Stability against breakup of charges (+4, −2, −1, −1) of masses (10, 3, 2, 1)

Four point charges move in continuous three-dimensional space, with H = Σ pᵢ²/2mᵢ + Σᵢ<ⱼ qᵢqⱼ/rᵢⱼ and ħ = 1. Particles 1 to 4 have charges +4, −2, −1, −1 and masses 10, 3, 2, 1. E is the bottom of the spectrum, at zero total momentum. Labels such as 12 name groups of particles. Is there a bound state, and by how much?

All bounds are rounded outwards (lower ones down, upper ones up). Percentages come from the printed numbers and, except the first trial function's, are rounded down.

By the HVZ theorem the continuum starts at the lowest breakup into two fragments. A trial energy proves binding only against lower bounds on those. A fragment with no attraction counts as 0, and a pair with attraction −g/r and ν = 1/mᵢ + 1/mⱼ has −g²/(2ν). Triples are bounded below by a verified local energy (Barta) or by their pairs. Upper bounds come from Gaussians or from their own breakups. Rounded outwards:
12: g = 8, ν = 13/30, energy [−73.847, −73.846]
13: g = 4, ν = 0.6, energy [−13.334, −13.333]
14: g = 4, ν = 1.1, energy [−7.273, −7.272]
123: [−77.801, −77.653], at least 5.1% below its pair 12
124: [−75.884, −75.758], at least 2.5% below its pair 12
134: [−17.962, −17.923], at least 34% below its pair 13

The breakups are:
fragments | their charges | energy
123 + 4 | +1, −1 | [−77.801, −77.653]
124 + 3 | +1, −1 | [−75.884, −75.758]
12 + 34 | +2, −2 | [−73.847, −73.846]
134 + 2 | +2, −2 | [−17.962, −17.923]
13 + 24 | +3, −3 | [−13.334, −13.333]
14 + 23 | +3, −3 | [−7.273, −7.272]
234 + 1 | −4, +4 | 0
The lowest is 123 + 4. If the lowest breakup has oppositely charged fragments, their 1/r tail binds them. Here every breakup is of that type. So the system is bound whatever a trial function gives.

A first trial function is exp(−Σ aᵢⱼrᵢⱼ²), with a₁₂ = 96, a₁₃ = 3.4, a₁₄ = 0.30 and the rest zero. Its kinetic energy is (3/2)Σaν ≈ (3/2)(96 × 13/30 + 3.4 × 0.6 + 0.30 × 1.1) ≈ 66.0. Each ⟨1/r⟩ is √(8/(πΩ)), where Ω is the pair's resistance in a network of conductances aᵢⱼ: Ω₁₂ = 0.01042, Ω₁₃ = 0.2941, Ω₁₄ = 3.333, Ω₂₃ = 0.3045, Ω₂₄ = 3.344, Ω₃₄ = 3.627. The potential energy is −8 × 15.63 − 4 × 2.943 − 4 × 0.8741 + 2 × 2.892 + 2 × 0.8726 + 0.8379 ≈ −131.9. The total, about −65.9, is 15% short of −77.801.

Sums of such Gaussians, with every aᵢⱼ locally optimized as a random search adds terms, under a growing cap on their widths, give in ball arithmetic the upper bounds U. Margins are relative, and rounded down.
Gaussians | U | margin below −77.801 | below −77.653 (no proof) | seconds
1 | −66.1 | −15.1% | −14.9% | 0.02
3 | −76.8 | −1.29% | −1.10% | 0.1
8 | −77.8 | −0.00129% | 0.189% | 0.3
20 | −78.154 | 0.453% | 0.645% | 0.7
60 | −78.240 | 0.564% | 0.755% | 1.9
200 | −78.249 | 0.575% | 0.767% | 8.1

U first passes −77.801 with 20 Gaussians. The system is bound, by at least 0.448. A separate splitting of H into triples gives E ≥ −78.52, so the binding energy is at most 0.867.

In the last trial state (⟨1/r⟩ is rounded so as to raise the energy, and ⟨r⟩ is uncertified):
pairs | qᵢqⱼ | ⟨1/r⟩ | ⟨r⟩ | ⟨r⟩ of the pair alone
12 | −8 | 18.370 | 0.0818 | 0.0813
13 | −4 | 3.7800 | 0.414 | 0.225
14 | −4 | 1.2423 | 1.28 | 0.413
23 | +2 | 3.5287 | 0.422 | –
24 | +2 | 1.2270 | 1.28 | –
34 | +1 | 1.0415 | 1.38 | –